The mixture A₃B in a two-dimensional trap, with Coulomb forces

Three bosons A of mass 3 and one particle B of mass 1 move in ℝ², each with p²/2m + ½mx² (ħ = ω = 1). A pair at distance r has V = 0.25/r for AA and V = 0.5/r for AB. E is the ground-state energy.

Bounds, including those on the pairs' levels, are rounded outwards (lower ones down, upper ones up). The gap and its percentage come from the printed numbers.

The total mass is 9 + 1 = 10. Post's identity makes H − 1 a sum of pair terms ½wp² + ½kr² + V, with k = mm′/10 and w = (m + m′)²/(10mm′). Bazley's projection certifies their levels.
pair | number | k | w | √(wk) | first order | level ≥
AA | 3 | 9/10 | 2/5 | 0.6000 | 0.6000 + 0.5427 | 1.0559
AB | 3 | 3/10 | 8/15 | 0.4000 | 0.4000 + 0.7675 | 0.9608
So E ≥ 1 + 3 × 1.0559 + 3 × 0.9608 = 7.0501.

The internal kinetic energy of A₃ can be reshared, since any normalized mix of pᵢ − P/N, pⱼ − P′/N′ and two species' relative momentum is conjugate to r, with P and P′ their total momenta. A share s from N bosons of total mass M gives like pairs w = 4s/M, and n unlike pairs √w = Σ√(s(N − 1)²/Mn) + √((M + M′)²/10MM′n). A gives 0.9 (was 9/10) to AA and 0.1 (was 1/10) to AB (0.28 s to optimize).
pair | w, rounded down | √(wk) | first order | level ≥
AA | 0.9 × 4/9 ≥ 0.40000 | 0.6000 | 0.6000 + 0.5427 | 1.0559
AB | [√(0.1 × 4/27) + √(10/27)]² ≥ 0.53333 | 0.4000 | 0.4000 + 0.7675 | 0.9608
Now E ≥ 1 + 3 × 1.0559 + 3 × 0.9608 = 7.0501.

From above take exp(−½Σar²), with a = 0.63 for AA and 0.15 for AB. A pair has ⟨r²⟩ = R and ⟨1/r⟩ = √(π/R), where R is its resistance in a network of conductances a. Modes within A have stiffness 3 × 0.63 + 1 × 0.15 = 2.04. Energies are rounded up.
pair | R | (1/2)a(1/m + 1/m′) | (1/2)kR | ⟨V⟩ | all such pairs
AA | 2/2.04 ≈ 0.9804 | 0.2100 | 0.4412 | 0.4476 | 3.2964
AB | (2/3)/2.04 + 1/0.4500 ≈ 2.549 | 0.1000 | 0.3824 | 0.5551 | 3.1125
With the centre of mass, E ≤ 7.4089.

So 7.0501 ≤ E ≤ 7.4089. The gap 0.3588 is 12% of the trial state's Σ|⟨V⟩| = 3.01, and resharing gained nothing. Gaussians of the unrounded widths overshoot the reshared levels by totals of 0.1107 for AA and 0.2439 for AB, leaving 0.0042 for the trial state's extra kinetic energy and rounding.

Scaling every V gives:
V for AB | A's share to AB | Post | reshared | upper
0.1/r | 0.09 | 4.736 | 4.736 | 4.760
2/r | 0.11 | 12.663 | 12.663 | 14.885